Delsarte–Yudin bounds for 128 particles on the sphere S⁹ with the long-range repulsion −√r

N = 128 classical particles lie on the unit sphere in ℝ¹⁰, and r is the chord between two. The energy E sums −√r over all 8128 pairs, and E₀ is its minimum.

Bounds are rounded outwards (lower ones down, upper ones up). Gaps come from the printed bounds, and shares of the gap are rounded so that they add up.

With t = x·y = 1 − r²/2, a pair has f(t) = −(2 − 2t)^(1/4). The zonal polynomials of S⁹ are P₁ = t, P₂ = (10t² − 1)/9, P₃ = (4t³ − t)/3, P₄ = (56t⁴ − 24t² + 1)/33, P₅ = (224t⁵ − 140t³ + 15t)/99, P₆ = (1344t⁶ − 1120t⁴ + 210t² − 5)/429, … By the addition theorem, each structure factor S_k = 1 + (1/64) Σ_pairs P_k(t) is a sum of squares. For h = Σ c_k P_k,
E = 8192 c₀ − 64 h(1) + Σ_pairs (f − h) + 64 Σ_(k≥1) c_k S_k,
so E₀ ≥ 8192 c₀ − 64 h(1) if h ≤ f and c₁, c₂, … ≥ 0.

Where should h touch f? The uniform moments are ⟨t^j⟩ = 0, 1/10, 0, 1/40, 0, 1/112, … If S₁ to S_m vanished, a particle's 127 partners would have Σ t^j = 128⟨t^j⟩ − 1 = −1, 59/5, −1, 11/5, −1, 1/7, … up to j = m. Rule m, the Gauss or Radau quadrature for these sums, puts w partners at each root t of a polynomial. As f's derivatives are nonnegative, its Hermite interpolant there is an h ≤ f. Each has c_k ≥ 0, and proves E₀ ≥ 64 Σ w f. The last column is the rule's own 1 + Σ w P_(m+1)(t), which no real configuration can make negative. All entries are calculated from the unrounded t and w.
m | polynomial | t (w) | f(t) | lower bound | S_(m+1)
1 | 127t + 1 | −0.008 (127) | −1.192 | −9684.9 | −13
2 | (t + 1)(35t − 3) | −1 (10.95), 3/35 (116.05) | −1.414, −1.163 | −9627.9 | −13
3 | 65t² + 5t − 6 | −0.345 (57.16), 0.268 (69.84) | −1.281, −1.100 | −9601.74 | −1.8
4 | (t + 1)(36t² − t − 3) | −1 (1.32), −0.275 (65.31), 0.303 (60.37) | −1.414, −1.264, −1.087 | −9599.911 | −0.60
5 | 84t³ + 60t² − 11t − 5 | −0.784 (3.76), −0.243 (65.91), 0.313 (57.34) | −1.374, −1.256, −1.083 | −9599.669 | 2.5
At m = 6, the rule has a root outside (−1, 1). Rule 5 has S₇ = 1.5, S₈ = 0.18, S₉ = 0.87, S₁₀ = 1.2, S₁₁ = 1.1, and nothing negative up to k = 20, so by duality those degrees add nothing.

For an explicit h of degree 5, round the nodes to −0.8, −0.8, −0.2, −0.2, 0.3, 0.3 (doubled where h is tangent). Calculated unrounded and shown to 7 decimals, f's divided differences are
order 0: −1.3774493, −1.3774493, −1.244666, −1.244666, −1.0877573, −1.0877573
order 1: 0.1913124, 0.2213056, 0.2593054, 0.3138173, 0.3884848
order 2: 0.0499886, 0.063333, 0.1090238, 0.1493349
order 3: 0.0222406, 0.041537, 0.0806223
order 4: 0.0175422, 0.035532
order 5: 0.0163544
h = −1.3774493 + 0.1913124(t + 0.8) + 0.0499886(t + 0.8)² + 0.0222406(t + 0.8)²(t + 0.2) + 0.0175422(t + 0.8)²(t + 0.2)² + 0.0163544(t + 0.8)²(t + 0.2)²(t − 0.3)
= −1.1892364 + 0.2971074t + 0.1119346t² + 0.0691002t³ + 0.0453446t⁴ + 0.0163544t⁵
= −1.1769093 + 0.3158427 P₁ + 0.1182312 P₂ + 0.0594912 P₃ + 0.026721 P₄ + 0.0072281 P₅.
Here f − h = (t + 0.8)²(t + 0.2)²(t − 0.3)² f⁽⁶⁾(ξ)/720 ≥ 0, h(1) = −0.649395 and E₀ ≥ −9599.68.

The best of 160 numerical descents has, numerically, 5 kinds of site (36 + 36 + 36 + 18 + 2), with t from −1 to 0.437. Its verified energy gives −9599.669 ≤ E₀ ≤ −9599.433. Random positions average −9563.24, so the correlation energy (the amount that the upper bound saves) is 36.19. Relative to the correlation energy, the gap is 236% at degree 1, 79% at 2, 6.4% at 3, 1.3% at 4 and 0.65% at 5.

Of the remaining gap of 0.236, Σ (f − h) supplies 73.6% (all shares are uncertified, and from unrounded values). Here the trial's pairs are assigned to the relaxed optimum's nearest shell in t:
r | partners, relaxed | partners, trial | share of gap
1.172 | 57.3 | 62.73 | 49.0%
1.576 | 65.9 | 63.28 | 16.3%
1.889 | 3.76 | 0.98 | 8.3%
The S_k supply 26.4%. Forbidding P_k at degree 5 adds the last column to the relative gap. A 0 means zero within the solvers' tolerance.
k | c_k | relaxed S_k | trial S_k | share of gap | loss
1 | 0.316 | 0 | 1.2×10⁻¹⁰ | under 0.1% | 2800%
2 | 0.118 | 0 | 2.2×10⁻⁵ | 0.1% | 235%
3 | 0.0596 | 0 | 0.00077 | 1.2% | 65%
4 | 0.0266 | 0 | 0.023 | 16.7% | 5.7%
5 | 0.00712 | 0 | 0.043 | 8.4% | 0.67%

No slack term can exceed the gap, so a ground state has every r ≥ 0.18 (by interval bounds on the last f − h; the trial's least is 1.061) and S₁ ≤ 0.236/(64c₁) ≤ 0.012, or |Σx| ≤ 1.3.